Two-dimensional H⁻: a lower bound from the local energy, built term by term

Electrons 1 and 2 move in the xy plane around a fixed nucleus of charge 1. Their distances from it are a and b, and from each other u, and ∇ acts on the coordinates of both. E is the ground-state energy. In atomic units
  H = −∇²/2 + V, with V = −1/a − 1/b + 1/u.
A large variational calculation gives E ≈ −2.24027 (computed), and the continuum starts at −2. The task is to prove a lower bound without a basis set.

Use Hylleraas's coordinates s = a + b, t = a − b and u. Let p = ab, and let c = (a² + b² − u²)/(2ab) be the cosine of the angle at the nucleus. So V = 1/u − s/p, and the configurations are |t| ≤ u ≤ s. The lowest state is unique and has no nodes, so it is a function of s, t and u that is even in t. With Δ = ∇²,
  |∇s|² = 2, |∇t|² = 2, |∇u|² = 2, ∇s·∇t = 0, ∇s·∇u = s(1 − c)/u, ∇t·∇u = t(1 + c)/u, Δs = s/p, Δt = −t/p, Δu = 2/u.

The local energy of φ = exp(−S) is
  W = Hφ/φ = V + ΔS/2 − |∇S|²/2.
For any state ψ of this form, integration by parts gives ⟨ψ|H − W|ψ⟩ = ∫|∇ψ − ψ∇φ/φ|²/2 ≥ 0, so E ≥ inf W (Barta's inequality). Here S must be finite inside the region. It may have cusps, but no kink across a surface, which would add a delta function to W. W is concave in the coefficients of S, so optimizing them is a convex problem with one constraint for each configuration, and only a few constraints are active. Adding a multiple of f to S changes W at the rate Δf/2 − ∇S·∇f. It can raise the best bound by at most its coefficient times the sum of these rates, weighted by the active constraints' Lagrange multipliers. Limits are for ε → 0⁺. Where W diverges, the constraint is that its leading coefficient is not negative, and the rates are those of that coefficient. The rates use the printed coefficients. Multipliers and optimized values are only computed. The multipliers add up to 1, apart from those where W diverges, and negligible ones are left out. “Proved” means that W ≥ the bound, with its denominators cleared, was verified rigorously for all configurations by Bernstein subdivision. Proved bounds are rounded down, and the gaps and their percentages come from the bounds and E as printed.

Start with S = αs + βu, for which
  W = (β + 1)/u − α² − β² − αβs(1 − c)/u + (α − 2)s/(2p).
With β = 0 and α = 2, E ≥ −4 is proved, which leaves a gap of 1.8 to the computed E.
At the optimum, the active constraints are:
  (1) s = 2/ε, t = 1/ε, u = 1/ε (both far away, in line on the same side of the nucleus): W → −α² − β², multiplier 1
  (2) s = 1 + ε, t = 1, u = 1 (electron 2 at the nucleus, in line on the same side of the nucleus): εW → α − 2, multiplier 4

Each new term comes from a scan of simple ones, with constants sized from the variational wave function. Every candidate in turn is added, with all the coefficients roughly optimized, and one is picked by how much of the gap it closes, with a penalty for a long Δf. The other candidates shown are sampled afterwards, favouring those that gain, but leaving out any that beat it or nearly tie. Pairs of the candidates shown are tried too, though some may be skipped. A pair is kept only if it looks clearly better than those tried that include the term picked and have no tiny coefficient. The search also tries dropping a term that it added earlier, or changing any constant in it. These tries are reported only when they are adopted.

Round 1. About 90 candidates are tried for a term γf, including these:
  f = t²/(s + u), Δf = 4/(s + u) − 2t²/(p(s + u)) − 2t²(3 + 2c)/(u(s + u)²) − st²/(p(s + u)²) + 4st²(1 − c)/(u(s + u)³) + 8t²/(s + u)³.
  f = t²/s, Δf = 4/s + 4t²/s³ − 3t²/(sp).
  f = a²/(3 + a) + b²/(3 + b), Δf = 4/(3 + a) − 5a/(3 + a)² + 2a²/(3 + a)³ + 4/(3 + b) − 5b/(3 + b)² + 2b²/(3 + b)³.
  f = t²/(0.5 + s)³, Δf = 4/(0.5 + s)³ − 2t²/(p(0.5 + s)³) − 3st²/(p(0.5 + s)⁴) + 24t²/(0.5 + s)⁵.
  f = t²/(2 + s)², Δf = 4/(2 + s)² − 2t²/(p(2 + s)²) − 2st²/(p(2 + s)³) + 12t²/(2 + s)⁴.
  f = ln(5 + s² + t²), Δf = 8(10 + s² + t²)/(5 + s² + t²)².
With all the coefficients optimized again:
  f | rates at (1), (2) | weighted sum | best γ | bound
  t²/(s + u) | 0.44, −1.3 | −4.8 | −0.26 | −3.16
  t²/s | 1, −3 | −11 | −0.12 | −3.23
  a²/(3 + a) + b²/(3 + b) | −4, 0 | −4 | −1.3 | −3.02
  t²/(0.5 + s)³ | 0, −1.2 | −4.8 | no gain (meaning under about 1% of what is left to gain)
  t²/(2 + s)² | 0, −0.30 | −1.2 | no gain
  ln(5 + s² + t²) | 0, 0 | 0 | no gain
Keep a²/(3 + a) + b²/(3 + b), so that S = αs + βu + γ(a²/(3 + a) + b²/(3 + b)).
With γ = −1.3, β = −0.05 and α = 2.1, E ≥ −3.03 is proved, which leaves a gap of 0.79.
At the optimum, the active constraints are:
  (1) s = 1.76, t = 1.47, u = 1.47 (in line on the same side of the nucleus): multiplier 0.63
  (2) s = 1.04, t = 0.55, u = 1.04 (in line on opposite sides of the nucleus): multiplier 0.37

Round 2. About 90 candidates are tried for a term δf, including these:
  f = ln(2 + s² + t²), Δf = 8(4 + s² + t²)/(2 + s² + t²)².
  f = ln(1 + s − u), Δf = −2/(u(1 + s − u)) + s/(p(1 + s − u)) − 4/(1 + s − u)² + 2s(1 − c)/(u(1 + s − u)²).
  f = t⁴/(0.5 + s)⁴, Δf = 24t²/(0.5 + s)⁴ − 4t⁴/(p(0.5 + s)⁴) − 4st⁴/(p(0.5 + s)⁵) + 40t⁴/(0.5 + s)⁶.
  f = s², Δf = 4 + 2s²/p. It makes ε²W → −4δ² at s = 1/ε + 1, t = 0, u = 1, so δ = 0.
  f = t²/u, Δf = −2t²(1 + 2c)/u³ + 4/u − 2t²/(up).
  f = ln(2 + s), Δf = s/(p(2 + s)) − 2/(2 + s)².
With all the coefficients optimized again:
  f | rates at (1), (2) | weighted sum | best δ | bound
  ln(2 + s² + t²) | −0.62, −0.13 | −0.44 | −0.21 | −2.96
  ln(1 + s − u) | −2.0, 1.7 | −0.63 | −0.28 | −2.91
  t⁴/(0.5 + s)⁴ | 0.39, 0.68 | 0.50 | 0.064 | −3.01
  t²/u | −6.2, 2.0 | −3.2 | −0.14 | −2.72
  ln(2 + s) | 0.042, −0.36 | −0.11 | −0.81 | −2.96
Keep t²/u, so that S = αs + βu + γ(a²/(3 + a) + b²/(3 + b)) + δt²/u.
With δ = −0.15, γ = −0.6, β = −0.24 and α = 1.85, E ≥ −2.73 is proved, which leaves a gap of 0.49.
At the optimum, the active constraints are:
  (1) s = 0.69, t = 0.38, u = 0.66 (139° apart as seen from the nucleus): multiplier 0.52
  (2) s = 1/ε + 0.55, t = 1/ε, u = 1/ε (electron 1 far away, in line on the same side of the nucleus): multiplier 0.39
  (3) s = 4.29, t = 3.76, u = 3.76 (in line on the same side of the nucleus): multiplier 0.09
Constraint (2) lies on s = 1/ε + ℓ, t = 1/ε, u = 1/ε for some ℓ, where
  W → (α − 2δ − 2)/ℓ + 2γ/(3 + 0.5ℓ) − 5γℓ/(4(3 + 0.5ℓ)²) + γℓ²/(4(3 + 0.5ℓ)³) − (α + γ/2 + γℓ/(2(3 + 0.5ℓ)) − γℓ²/(8(3 + 0.5ℓ)²))² − (β + γ/2 + δ − γℓ/(2(3 + 0.5ℓ)) + γℓ²/(8(3 + 0.5ℓ)²))².

Round 3. About 80 candidates are tried for a term ηf, including these:
  f = u²/(0.5 + s)³, Δf = 8/(0.5 + s)³ − 12s(1 − c)/(0.5 + s)⁴ − 3su²/(p(0.5 + s)⁴) + 24u²/(0.5 + s)⁵.
  f = u²/(2 + s)³, Δf = 8/(2 + s)³ − 12s(1 − c)/(2 + s)⁴ − 3su²/(p(2 + s)⁴) + 24u²/(2 + s)⁵.
  f = ln(0.5 + a²) + ln(0.5 + b²), Δf = 4/(0.5 + a²) − 4a²/(0.5 + a²)² + 4/(0.5 + b²) − 4b²/(0.5 + b²)².
  f = a²/(1 + a) + b²/(1 + b), Δf = 4/(1 + a) − 5a/(1 + a)² + 2a²/(1 + a)³ + 4/(1 + b) − 5b/(1 + b)² + 2b²/(1 + b)³.
With all the coefficients optimized again:
  f | rates at (1), (2), (3) | weighted sum | best η | bound
  u²/(0.5 + s)³ | −1.9, 0, 0.27 | −0.96 | −0.032 | −2.70
  u²/(2 + s)³ | −0.11, 0, 0.099 | −0.048 | −0.27 | −2.71
  ln(0.5 + a²) + ln(0.5 + b²) | 2.4, 0.97, 0.62 | 1.7 | 0.11 | −2.62
  a²/(1 + a) + b²/(1 + b) | 1.1, −0.50, −0.41 | 0.34 | 0.47 | −2.64
Keep ln(0.5 + a²) + ln(0.5 + b²), so that S = αs + βu + γ(a²/(3 + a) + b²/(3 + b)) + δt²/u + η(ln(0.5 + a²) + ln(0.5 + b²)).
With η = 0.1, δ = −0.14, γ = −0.7, β = −0.26 and α = 1.78, E ≥ −2.64 is proved, which leaves a gap of 0.40.
At the optimum, the active constraints are:
  (1) s = 1.63, t = 0.97, u = 1.2 (65° apart as seen from the nucleus): multiplier 0.81
  (2) s = 0.69, t = 0.54, u = 0.69 (in line on opposite sides of the nucleus): multiplier 0.19
  (3) s = 1.9ε, t = ε, u = 1.9ε (both at the nucleus, in line on opposite sides of the nucleus): the coefficient of 1/ε in W, multiplier 0.15

Round 4. About 80 candidates are tried for a term ζf, including these:
  f = ln(3 + s²), Δf = 4/(3 + s²) + 2s²/(p(3 + s²)) − 8s²/(3 + s²)².
  f = ln(1 + a²) + ln(1 + b²), Δf = 4/(1 + a²) − 4a²/(1 + a²)² + 4/(1 + b²) − 4b²/(1 + b²)².
  f = su²/(5 + s² + t²).
  f = u²/(5 + u), Δf = 8/(5 + u) − 10u/(5 + u)² + 4u²/(5 + u)³.
  f = u²/(s + u), Δf = 2(4s³ − s²u − 2su² − 3t²u)/((s + u)²(s² − t²)).
With all the coefficients optimized again:
  f | rates at (1), (2), (3) | weighted sum | best ζ | bound
  ln(3 + s²) | −0.71, 2.1, 0 | −0.18 | −0.067 | −2.62
  ln(1 + a²) + ln(1 + b²) | −0.41, 1.6, 0 | −0.028 | no gain
  su²/(5 + s² + t²) | 0.25, 0.65, 0 | 0.33 | 0.27 | −2.57
  u²/(5 + u) | 0.30, −0.11, 0 | 0.22 | 0.40 | −2.55
  u²/(s + u) | 0.621, −2.35, 0.0308 | 0.061 | 0.23 | −2.61
Keep u²/(5 + u), so that S = αs + βu + γ(a²/(3 + a) + b²/(3 + b)) + δt²/u + η(ln(0.5 + a²) + ln(0.5 + b²)) + ζu²/(5 + u).
With ζ = 0.4, η = 0.18, δ = −0.1, γ = −1.1, β = −0.374 and α = 1.81, E ≥ −2.57 is proved, which leaves a gap of 0.33.
At the optimum, the active constraints are:
  (1) s = 1.38, t = 0.78, u = 1.02 (71° apart as seen from the nucleus): multiplier 0.78
  (2) s = 1.08, t = 0.88, u = 0.97 (81° apart as seen from the nucleus): multiplier 0.13
  (3) s = 1/ε + 0.9, t = 1/ε, u = 1/ε + 0.9 (electron 1 far away, in line on opposite sides of the nucleus): multiplier 0.09
  (4) s = 1.33ε, t = ε, u = 1.33ε (both at the nucleus, in line on opposite sides of the nucleus): the coefficient of 1/ε in W, multiplier 0.17

Round 5. About 50 candidates are tried for a term κf, including these:
  f = t²/(0.5 + u)², Δf = 4/(0.5 + u)² − 2t²/(p(0.5 + u)²) − 4t²(3 + 2c)/(u(0.5 + u)³) + 12t²/(0.5 + u)⁴.
  f = t²/(0.5 + s), Δf = 4/(0.5 + s) − 2t²/(p(0.5 + s)) − st²/(p(0.5 + s)²) + 4t²/(0.5 + s)³.
  f = ln(10 + u²), Δf = 80/(10 + u²)².
  f = t²/(1 + u)², Δf = 4/(1 + u)² − 2t²/(p(1 + u)²) − 4t²(3 + 2c)/(u(1 + u)³) + 12t²/(1 + u)⁴.
  f = ln(1 + u²), Δf = 8/(1 + u²)².
  f = u²/(s + u).
With all the coefficients optimized again:
  f | rates at (1), (2), (3), (4) | weighted sum | best κ | bound
  t²/(0.5 + u)² | 0.30, −2.3, 0, 0 | −0.065 | no gain
  t²/(0.5 + s) | 1.1, −3.2, 2.3, 0 | 0.65 | 0.0078 | −2.55
  ln(10 + u²) | 0.17, 0.17, 0, 0 | 0.15 | 0.84 | −2.50
  t²/(1 + u)² | 0.134, −1.36, 0, 0 | −0.072 | no gain
  ln(1 + u²) | 0.13, 0.12, 0, 0 | 0.12 | 0.051 | −2.55
  u²/(s + u) | 0.53, −0.19, −1.6, −0.30 | 0.19 | 0.40 | −2.51
Keep ln(10 + u²), so that S = αs + βu + γ(a²/(3 + a) + b²/(3 + b)) + δt²/u + η(ln(0.5 + a²) + ln(0.5 + b²)) + ζu²/(5 + u) + κ ln(10 + u²).
With κ = 0.8, ζ = 0.2, η = 0.17, δ = −0.1, γ = −1.2, β = −0.46 and α = 1.84, E ≥ −2.52 is proved, which leaves a gap of 0.28.
At the optimum, the active constraints are:
  (1) s = 1.29, t = 0.87, u = 0.99 (59° apart as seen from the nucleus): multiplier 0.675
  (2) s = 2.24, t = 1.48, u = 2.24 (in line on opposite sides of the nucleus): multiplier 0.19
  (3) s = 1.5, t = 0.2, u = 1.5 (in line on opposite sides of the nucleus): multiplier 0.13
  (4) s = 1/ε + 0.8, t = 1/ε, u = 1/ε (electron 1 far away, in line on the same side of the nucleus): multiplier 0.005
  (5) s = 1.9ε, t = ε, u = 1.9ε (both at the nucleus, in line on opposite sides of the nucleus): the coefficient of 1/ε in W, multiplier 0.49

Round 6. About 11 candidates are tried for a term νf, including these:
  f = ln(0.5 + s), Δf = s/(p(0.5 + s)) − 2/(0.5 + s)².
  f = ln(1 + s − u).
  f = t²/(5 + u), Δf = 4/(5 + u) − 2t²/(p(5 + u)) − 2t²(3 + 2c)/(u(5 + u)²) + 4t²/(5 + u)³.
  f = t²/(5 + u)², Δf = 4/(5 + u)² − 2t²/(p(5 + u)²) − 4t²(3 + 2c)/(u(5 + u)³) + 12t²/(5 + u)⁴.
  f = s². It makes ε²W → −4ν² at s = 1/ε + 1, t = 0, u = 1, so ν = 0.
With all the coefficients optimized again:
  f | rates at (1), (2), (3), (4), (5) | weighted sum | best ν | bound
  ln(0.5 + s) | −0.52, −0.61, −1.0, 0, 2.9 | 0.82 | 0.038 | −2.485
  ln(1 + s − u) | −1.7, 1.1, 0.69, −2.3, 0.93 | −0.40 | −0.066 | −2.491
  t²/(5 + u) | −0.035, 0.29, 0.31, −0.64, 0 | 0.069 | no gain
  t²/(5 + u)² | −0.017, 0.057, 0.048, 0, 0 | 0.0056 | no gain
Keep ln(0.5 + s), so that S = αs + βu + γ(a²/(3 + a) + b²/(3 + b)) + δt²/u + η(ln(0.5 + a²) + ln(0.5 + b²)) + ζu²/(5 + u) + κ ln(10 + u²) + ν ln(0.5 + s).
With ν = 0.04, κ = 0.9, ζ = 0.2, η = 0.18, δ = −0.11, γ = −1.2, β = −0.49 and α = 1.78, E ≥ −2.49 is proved, which leaves a gap of 0.25.
At the optimum, the active constraints are:
  (1) s = 1.29, t = 0.76, u = 0.93 (62° apart as seen from the nucleus): multiplier 0.721
  (2) s = 2.4, t = 1.7, u = 2.4 (in line on opposite sides of the nucleus): multiplier 0.27
  (3) s = 1/ε + 0.8, t = 1/ε, u = 1/ε (electron 1 far away, in line on the same side of the nucleus): multiplier 0.009
  (4) s = 1/ε + ε, t = 1/ε, u = 1/ε (electron 2 at the nucleus, electron 1 far away, in line on the same side of the nucleus): εW → α − 2δ − 2, multiplier 0.54
  (5) s = ε, t = 0, u = ε (both at the nucleus, in line on opposite sides of the nucleus): εW → 2α + β + 2δ + 4ν − 3, multiplier 0.17

Round 7. About 4 candidates are tried for a term τf, including these:
  f = s². It makes ε²W → −4τ² at s = 1/ε + 1, t = 0, u = 1, so τ = 0.
  f = t², Δf = 4 − 2t²/p. It makes ε²W → −4τ² at s = 2/ε, t = 1/ε, u = 1/ε, so τ = 0.
  f = t²/(5 + u).
  f = su, Δf = 2s(2 − c)/u + su/p. It makes ε²W → −τ² at s = 1/ε + 1, t = 0, u = 1, so τ = 0.
With all the coefficients optimized again:
  f | rates at (1), (2), (3), (4), (5) | weighted sum | best τ | bound
  t²/(5 + u) | 0.15, 0.28, −0.55, −2, 0 | −0.90 | −0.20 | −2.443
Keep t²/(5 + u), so that S = αs + βu + γ(a²/(3 + a) + b²/(3 + b)) + δt²/u + η(ln(0.5 + a²) + ln(0.5 + b²)) + ζu²/(5 + u) + κ ln(10 + u²) + ν ln(0.5 + s) + τt²/(5 + u).
With τ = −0.2, ν = 0.2, κ = 0.9, ζ = 0.2, η = 0.15, δ = −0.14, γ = −0.6, β = −0.54 and α = 1.532, E ≥ −2.46 is proved, which leaves a gap of 0.22.

In all, S = 1.532s − 0.54u − 0.6(a²/(3 + a) + b²/(3 + b)) − 0.14t²/u + 0.15(ln(0.5 + a²) + ln(0.5 + b²)) + 0.2u²/(5 + u) + 0.9 ln(10 + u²) + 0.2 ln(0.5 + s) − 0.2t²/(5 + u)
gives E ≥ −2.46. The gap is 12% of the first one, and 91% of the binding energy. Optimized, all the terms give −2.44, and leaving out one that was added earlier would give:
  without a²/(3 + a) + b²/(3 + b): −2.57
  without t²/u: −2.76
  without ln(0.5 + a²) + ln(0.5 + b²): −2.56
  without u²/(5 + u): −2.52
  without ln(10 + u²): −2.54
  without ln(0.5 + s): −2.50